Certified correlations of a spin-½ Heisenberg strip with four sites, one triangle and one square per cell

Each cell n ∈ ℤ has spins aₙ, bₙ, cₙ and dₙ of length ½ (ħ = 1), and

H = Σₙ [−aₙ·bₙ − aₙ·cₙ − bₙ·cₙ + cₙ·dₙ + cₙ·cₙ₊₁ + dₙ·dₙ₊₁].

Bound the mean of O = cₙ·dₙ, averaged over n, in every ground state, and then other correlations.

Bounds, including those on probabilities, are rounded outwards (lower ones down, upper ones up). Widths and probabilities come from the printed bounds.

The spectrum of O runs from −0.75 to 0.25. A matrix-product state of bond dimension χ = 48 has energy at most U = −1.7842 per cell. A ground state of H is a trial state for H + tΣₙO, so if that operator's energy is at least L(t), then t⟨O⟩ ≥ L(t) − U.

For t = 2, that operator is the sum of the translates of

K = −a₂·b₂ − a₂·c₂ − b₂·c₂ + 0.625 c₁·d₁ + 2.375 c₂·d₂ + c₁·c₂ + d₁·d₂.

The sectors of K begin at −2.147 for total spin 0, −3.014 for 1, −2.185 for 2 and 0.5 for 3. So ⟨O⟩ ≥ (−3.014 + 1.7842)/2 ≥ −0.615.

For t = −2, take

K = −a₂·b₂ − a₂·c₂ − b₂·c₂ − 0.25 c₁·d₁ − 0.75 c₂·d₂ + c₁·c₂ + d₁·d₂.

The sectors of K begin at −0.967 for total spin 0, −2.106 for 1, −1.400 for 2 and −0.5 for 3. So ⟨O⟩ ≤ (−2.106 + 1.7842)/(−2) ≤ 0.161.

Averaged over translations, any state's density matrix on the consecutive sites b₁, c₁, d₁, a₂, b₂, c₂, d₂, a₃, b₃, c₃, d₃ (written b₁…d₃) has equal marginals on its first and last seven spins. Minimizing the energy over all such matrices, at round values of t picked with hindsight from the optimization below, gives:

t | L(t) | ⟨O⟩
−1 | −1.635 | ≤ −0.149
−0.5 | −1.694 | ≤ −0.180
−0.2 | −1.7777 | ≤ −0.032
0.5 | −2.048 | ≥ −0.528
1 | −2.290 | ≥ −0.506
2 | −2.867 | ≥ −0.542

With t optimized for each side, and shown rounded, the interval closes as follows. Each row rests on separate certificates, which are not printed. Widths are fractions of the operator's spectral range.

best cluster tried of each length, by L(0) | L(0) | best t (lower, upper) | ⟨O⟩ | width | time
c₁…d₂ | −2.143 | 2.39, −2.37 | −0.612 to 0.159 | 77% | 0.06 s
b₁…d₂ | −2.143 | 2.39, −2.37 | −0.612 to 0.159 | 77% | 0.07 s
a₁…d₂ | −2.143 | 2.39, −2.37 | −0.612 to 0.159 | 77% | 0.08 s
d₁…d₃ | −1.933 | 1.25, −0.99 | −0.536 to −0.003 | 53% | 0.1 s
c₁…d₃ | −1.863 | 1.04, −0.664 | −0.523 to −0.153 | 37% | 0.6 s
b₁…d₃ | −1.846 | 0.88, −0.6088 | −0.505 to −0.186 | 32% | 2 s

Without any U, b₁…d₃ allows −0.75 to 0.25; with U = −1.49999 (χ = 1), −0.674 to 0.117; with U = −1.694 (χ = 2), −0.582 to −0.063; with U = −1.766 (χ = 4), −0.524 to −0.157; with U = −1.7766 (χ = 8), −0.514 to −0.173.

The same method bounds other means. The last two columns, from the density matrix that gives L(0) and from the trial state, are uncertified.

operator | spectral range | proved on b₁…d₃ | width | at L(0) | trial state
aₙ·bₙ | 1 | 0.200 to 0.25 | 5.0% | 0.249 | 0.250
aₙ·cₙ | 1 | 0.156 to 0.25 | 9.4% | 0.234 | 0.231
cₙ·dₙ | 1 | −0.505 to −0.186 | 32% | −0.359 | −0.367
cₙ·cₙ₊₁ | 1 | −0.434 to −0.268 | 17% | −0.367 | −0.335
dₙ·dₙ₊₁ | 1 | −0.477 to −0.286 | 19% | −0.407 | −0.371
dₙ·aₙ₊₁ | 1 | 0.058 to 0.25 | 19% | 0.208 | 0.202
bₙ·dₙ | 1 | −0.398 to −0.060 | 34% | −0.235 | −0.238
cₙ·aₙ₊₁ | 1 | −0.404 to −0.133 | 27% | −0.275 | −0.255
bₙ·aₙ₊₁ | 1 | −0.543 to −0.096 | 45% | −0.364 | −0.308

These averages over n have consequences. The spins cₙ and cₙ₊₁ are entangled for at least some n, as −0.268 < −0.25, the limit for separable states, and form a singlet with mean probability 51.8 to 68.4%. The spins dₙ and dₙ₊₁ are entangled for at least some n, as −0.286 < −0.25, and form a singlet with mean probability 53.6 to 72.7%.